A sum of squares for the XY model in a field on a star with three arms

Each site has a spin ½ with Pauli matrices X, Y, Z, and a string is a product of these. Enclose the lowest eigenvalue E₀ of
  (a) H = −X₁X₂ − X₁X₃ − X₁X₄ − 4Y₁Y₂ − 4Y₁Y₃ − 4Y₁Y₄ − 5Z₁ − 5Z₂ − 5Z₃ − 5Z₄
  (b) H = −X₁X₂ − X₁X₃ − X₁X₄ − 2Y₁Y₂ − 2Y₁Y₃ − 2Y₁Y₄ − Z₁ − Z₂ − Z₃ − Z₄

Bounds are rounded outwards (lower ones down, upper ones up). Unless stated otherwise, percentages come from the rounded numbers as printed.

(a) Giving each term its own lowest eigenvalue, E₀ ≥ −35. The aim is to write the energy as a constant plus squares A†A, whose means cannot be negative. H is unchanged by the site permutations (2 3 4) and (2 3). Average the ground state over the group that these generate, and write ≃ between operators that then have equal means. Then H ≃ −3X₁X₂ − 12Y₁Y₂ − 5Z₁ − 15Z₂. In A†A, two strings with real coefficients leave a cross term only if they commute, and a relative factor i reverses that. Take
  A₁ = 3X₁ + X₄ + 3iY₁ − iY₃ − iZ₁Y₃
    A₁†A₁ = 21 + 6X₁X₄ − 16Z₁ − 12Y₁Y₃ ≃ 21 + 6X₁X₂ − 16Z₁ − 12Y₁Y₂
  A₂ = 12Y₁ − 7Y₄ − 10Y₁Z₄ + 3Z₁Y₄
    A₂² = 302 − 168Y₁Y₄ − 240Z₄ − 42Z₁ − 60X₁X₄ ≃ 302 − 168Y₁Y₂ − 240Z₂ − 42Z₁ − 60X₁X₂
Let W = 2A₁†A₁ + A₂², and compare it with the energy term by term:
operator | coefficient in W | in 16H
X₁X₂ | 2·6 − 60 = −48 | −48
Y₁Y₂ | 2·(−12) − 168 = −192 | −192
Z₁ | 2·(−16) − 42 = −74 | −80
Z₂ | −240 | −240
1 | 2·21 + 302 = 344 | 0
So 16H ≃ W − 344 − 6Z₁. As ⟨W⟩ ≥ 0 and no string's mean exceeds 1 in size, E₀ ≥ (−344 − 6)/16 = −175/8 = −21.875.

For an upper bound, start from the state with Z₁ = Z₂ = Z₃ = Z₄ = 1. With c = cos θ and s = sin θ, U = exp(iθG/2) has U†PU = cP + i·sPG if P anticommutes with G. Apply U in turn for
  G = Y₁X₄, c₁ = 24/25, s₁ = 7/25
  G = Y₁X₃, c₂ = 24/25, s₂ = 7/25
  G = Y₁X₂, c₃ = 24/25, s₃ = 7/25
Only products of the fixed strings have nonzero means in the starting state, so ⟨X₁X₂⟩ = −c₁c₂s₃ = −4032/15625, ⟨X₁X₃⟩ = −c₁s₂c₃ = −4032/15625, ⟨X₁X₄⟩ = −s₁c₂c₃ = −4032/15625, ⟨Y₁Y₂⟩ = s₃ = 7/25, ⟨Y₁Y₃⟩ = s₂ = 7/25, ⟨Y₁Y₄⟩ = s₁ = 7/25, ⟨Z₁⟩ = c₁c₂c₃ = 13824/15625, ⟨Z₂⟩ = c₃ = 24/25, ⟨Z₃⟩ = c₂ = 24/25, ⟨Z₄⟩ = c₁ = 24/25. This gives ⟨H⟩ = 4032/15625 + 4032/15625 + 4032/15625 − 4·(7/25) − 4·(7/25) − 4·(7/25) − 5·(13824/15625) − 5·(24/25) − 5·(24/25) − 5·(24/25) ≤ −21.4095.

Hence −21.875 ≤ E₀ ≤ −21.4095, a gap of 2.2% of the trial energy's depth below the spectrum's mean (at 0). Numerically (uncertified) E₀ ≈ −21.6041, so the lower bound has 58% of the slack. Of the unrounded lower bound's slack in the ground state, in shares rounded to add up, the squares in turn hold 75%, 1%, and the leftover terms 24%.

(b) Term by term, E₀ ≥ −13. Average as before. Then H ≃ −3X₁X₂ − 6Y₁Y₂ − Z₁ − 3Z₂. Take
  A₁ = 1 − 9Z₁ + 2iY₁X₂ − iY₁X₃ − 3iX₁Y₃ + 2iY₁X₄ − 3iX₁Y₄ + 3Z₁Z₄ − 3Y₂Y₄ + 3Y₃Y₄
    A₁†A₁ = 136 − 18Z₁ − 6Z₁Z₄ − 6Y₂Y₄ + 24Y₃Y₄ − 36X₁X₂ + 18X₁X₃ − 54Y₁Y₃ − 36X₁X₄ − 54Y₁Y₄ − 54Z₄ + 54Z₁Y₂Y₄ − 54Z₁Y₃Y₄ − 4X₂X₃ + 8X₂X₄ + 12X₁X₂Z₄ − 12Y₁Z₂Y₄ + 6Z₁Z₃ − 4X₃X₄ − 6X₁X₃Z₄ − 6Y₁Z₃Y₄ + 30Y₁Y₃Z₄ − 12Y₁Y₂Z₄ − 18Y₂Y₃ ≃ 136 − 18Z₁ − 54X₁X₂ − 108Y₁Y₂ − 54Z₂ + 6X₁Z₂X₃
Let W = A₁†A₁:
operator | in W | in 18H
X₁X₂ | −54 | −54
Y₁Y₂ | −108 | −108
Z₁ | −18 | −18
Z₂ | −54 | −54
X₁Z₂X₃ | 6 | 0
1 | 136 | 0
So 18H ≃ W − 136 − 6X₁Z₂X₃. Thus E₀ ≥ (−136 − 6)/18 = −71/9 ≥ −7.8889.

For an upper bound, take these blocks side by side (unnormalized, with Z = 1 on ↑):
  −3i|↑↑↑⟩ + 3|↑↑↓⟩ + 3|↑↓↑⟩ + 2i|↑↓↓⟩ + 4|↓↑↑⟩ + 2i|↓↑↓⟩ + 2i|↓↓↑⟩ − |↓↓↓⟩ on sites 1, 2 and 3, with ⟨X₁⟩ = 0, ⟨Y₁⟩ = 13/14, ⟨Z₁⟩ = 3/28, ⟨Z₂⟩ = ⟨Z₃⟩ = 5/14, ⟨X₁X₂⟩ = ⟨X₁X₃⟩ = 1/4, ⟨Y₁Y₂⟩ = ⟨Y₁Y₃⟩ = 25/28
  3|↑⟩ + 2i|↓⟩ on site 4, with ⟨X₄⟩ = 0, ⟨Y₄⟩ = 12/13, ⟨Z₄⟩ = 5/13
A term's mean is the product of its parts' means in the blocks. This gives ⟨H⟩ = −1/4 − 1/4 − 2·(25/28) − 2·(25/28) − 2·(13/14)·(12/13) − 3/28 − 5/14 − 5/14 − 5/13 = −2545/364 ≤ −6.9917.

Hence −7.8889 ≤ E₀ ≤ −6.9917, a gap of 13% of the trial energy's depth below the spectrum's mean (at 0). Numerically E₀ ≈ −7.5049, so the upper bound has 57% of the slack.